Shooting with a truncated series for a quartic-plus-sextic potential on the half-line

(a) A particle on the half-line x > 0, with ψ(0) = 0, has H = −d²/dx² + V with V = x⁶ + 2x⁴ (ħ²/2m = 1). E₀ is its lowest energy. Enclose E₀ with a few terms of a Taylor series.
(b) As in (a), with V = 4x⁶ + 2x⁴.

Bounds are rounded outwards (lower ones down, upper ones up). Gaps and percentages come from the rounded numbers as printed.

(a) Writing ψ = xf(x) makes f a radial function in 3 dimensions, with ∇²f = f″ + 2f′/x and weight x².

Solve (H − E)Pφ = 0 by a series P = Σcₙxⁿ with c₀ = 1, and cut it off, leaving (H − E)Pφ = Rφ. If P > 0 and R ≥ 0, Barta's inequality gives E₀ ≥ E. If R ≤ 0 up to a first zero of P, then Pφ cut off there is a trial state, and E₀ ≤ E.

With E = 4 and φ = e^(−5x²/4), n(n + 1)cₙ = (5n − 13/2)cₙ₋₂ − (25/4)cₙ₋₄ + 2cₙ₋₆ + cₙ₋₈. So c₂ = (7/2)/6 = 7/12 and c₄ = (63/8 − 25/4)/20 = 13/160. Stopping there,
  P = 13x⁴/160 + 7x²/12 + 1 > 0
  R = 13x¹⁰/160 + 179x⁸/240 + 637x⁶/384 + 253x⁴/960 ≥ 0
so E₀ ≥ 4.

With E = 6 and φ = e^(−3x²/2), n(n + 1)cₙ = (6n − 9)cₙ₋₂ − 9cₙ₋₄ + 2cₙ₋₆ + cₙ₋₈. So c₂ = 3/6 = 1/2, c₄ = (15/2 − 9)/20 = −3/40 and c₆ = (−81/40 − 9/2 + 2)/42 = −181/1680. Stopping there,
  P(2) = 1 + 2 − 6/5 − 724/105 < 0
  −R = 181x¹²/1680 + 61x¹⁰/210 − 739x⁸/560 + 171x⁶/112 = x⁶(x² − 3/2)²(181x²/1680 + 1031/1680) + 125x⁸/448 + 327x⁶/2240 ≥ 0 up to x = 2
so E₀ ≤ 6.

So 4.00 ≤ E₀ ≤ 6.00, a gap of 36% of the zero-point energy. Numerically (uncertified) E₀ ≈ 5.605. On the same scale the lower bound misses it by 29%, and the upper by 7.0%.

(b) With E = 5 and φ = e^(−7x²/4), n(n + 1)cₙ = (7n − 17/2)cₙ₋₂ − (49/4)cₙ₋₄ + 2cₙ₋₆ + 4cₙ₋₈. So c₂ = (11/2)/6 = 11/12 and c₄ = (143/8 − 49/4)/20 = 9/32. Stopping there,
  P = 9x⁴/32 + 11x²/12 + 1 > 0
  R = 9x¹⁰/8 + 203x⁸/48 + 917x⁶/384 + 37x⁴/192 ≥ 0
so E₀ ≥ 5.

With E = 22/3 and φ = e^(−2x²), n(n + 1)cₙ = (8n − 34/3)cₙ₋₂ − 16cₙ₋₄ + 2cₙ₋₆ + 4cₙ₋₈. So c₂ = (14/3)/6 = 7/9, c₄ = (434/27 − 16)/20 = 1/270 and c₆ = (11/81 − 112/9 + 2)/42 = −835/3402. Stopping there,
  P(2) = 1 + 28/9 + 8/135 − 26720/1701 < 0
  −R = 1670x¹²/1701 + 4049x¹⁰/8505 − 59923x⁸/8505 + 189587x⁶/25515 = x⁶(x² − 3/2)²(1670x²/1701 + 15413/4860) + x¹⁰/4 + 8831x⁸/34020 + 24067x⁶/81648 ≥ 0 up to x = 2
so E₀ ≤ 22/3 < 7.34.

So 5.00 ≤ E₀ ≤ 7.34, a gap of 34% of the zero-point energy. Numerically (uncertified) E₀ ≈ 6.852. On the same scale the lower bound misses it by 27%, and the upper by 7.1%.